Proving the ground-state spin of a seven-site cluster with 16 bonds as a site energy varies

The seven sites have one orbital each, and the 16 bonds are 1–2–…–7, 1–3, 1–5, 1–6, 1–7, 2–5, 2–6, 2–7, 3–5, 3–6 and 4–7. The Hamiltonian is H = −t Σ hᵢⱼ + U Σ nᵢ↑nᵢ↓, where hᵢⱼ = Σσ (c†ᵢσ cⱼσ + h.c.) hops along a bond. Here t = 1 and U = 8, so energies are in units of t.

Let H(λ) be this Hamiltonian with the energy of sites 3 and 5 lowered by λ. E(S) is the finite model's lowest energy with six electrons and total spin S. Which spin is lowest at each point of 1 ≤ λ ≤ 3?

Lower bounds are rounded down, intervals where the spin is proved are rounded inwards, and those that contain a crossing outwards. Percentages come from the printed intervals.

Values on a grid prove nothing in between, but each E is a minimum of functions linear in λ, and so is concave. It therefore lies above the chord through any two lower bounds, between their points, and below the straight line ⟨H(λ)⟩ of any one trial state, whose slope is that state's occupation of the shifted sites, with a minus sign. The lower bounds below come from verified Cholesky factorizations (the numbers of multiplets are 490 for S = 0 and 588 for S = 1; 0.8 s in all), and the lines from the lowest state at each point, rounded upwards.

λ | E(0) ≥ | line above E(0) | E(1) ≥ | line above E(1) | other spins ≥
1 | −7.0350 | −5.2558 − 1.779λ | −7.0548 | −5.2742 − 1.7805λ | −6.6905
1.5 | −7.9399 | −4.9261 − 2.0091λ | −7.9597 | −5.2052 − 1.8362λ | −7.6657
1.62 | −8.1813 | −4.9173 − 2.0147λ | −8.1807 | −5.1878 − 1.8474λ | −7.9022
2 | −8.9503 | −4.886 − 2.032λ | −8.8888 | −5.1319 − 1.8783λ | −8.6574
3 | −11.0042 | −4.7765 − 2.0758λ | −10.9465 | −4.436 − 2.1701λ | −10.6878

The lines above E(0) from λ = 2 and 3 meet at λ ≈ 2.500, at a height of −9.9660. The nearest rival chord, under E(1), is at −9.9177 there and clears both ends too, so S = 0 on that whole interval. Between λ = 1.5 and 1.62, the chord under E(0) minus the line −5.2052 − 1.8362λ above E(1) goes from 0.0196 to −0.001456, which gives S = 1 from 1.5 up to 1.611. Between λ = 2 and 1.62, the chord under E(1) minus the line −4.886 − 2.032λ above E(0) goes from 0.0612 to −0.00286, which gives S = 0 from 2 down to 1.637. The points were chosen one at a time, each near the middle of a long stretch that was still open. Using every interval's chords and the lines from its two ends, they decide this much:

point added | proved | share of the range left open
1 and 3 | S = 1 on (1, 1.09); S = 0 on (2.56, 3) | 74%
2 | S = 1 on (1, 1.14); S = 0 on (1.7, 3) | 28%
1.5 | S = 1 on (1, 1.606); S = 0 on (1.633, 3) | 1.4%
1.62 | S = 1 on (1, 1.6156); S = 0 on (1.6177, 3) | 0.11%

The triplet and the singlet cross somewhere in 1.6156 ≤ λ ≤ 1.6177. At λ = 1.62 their lines' slopes are −1.8474 and −2.0147, so raising λ favours the singlet.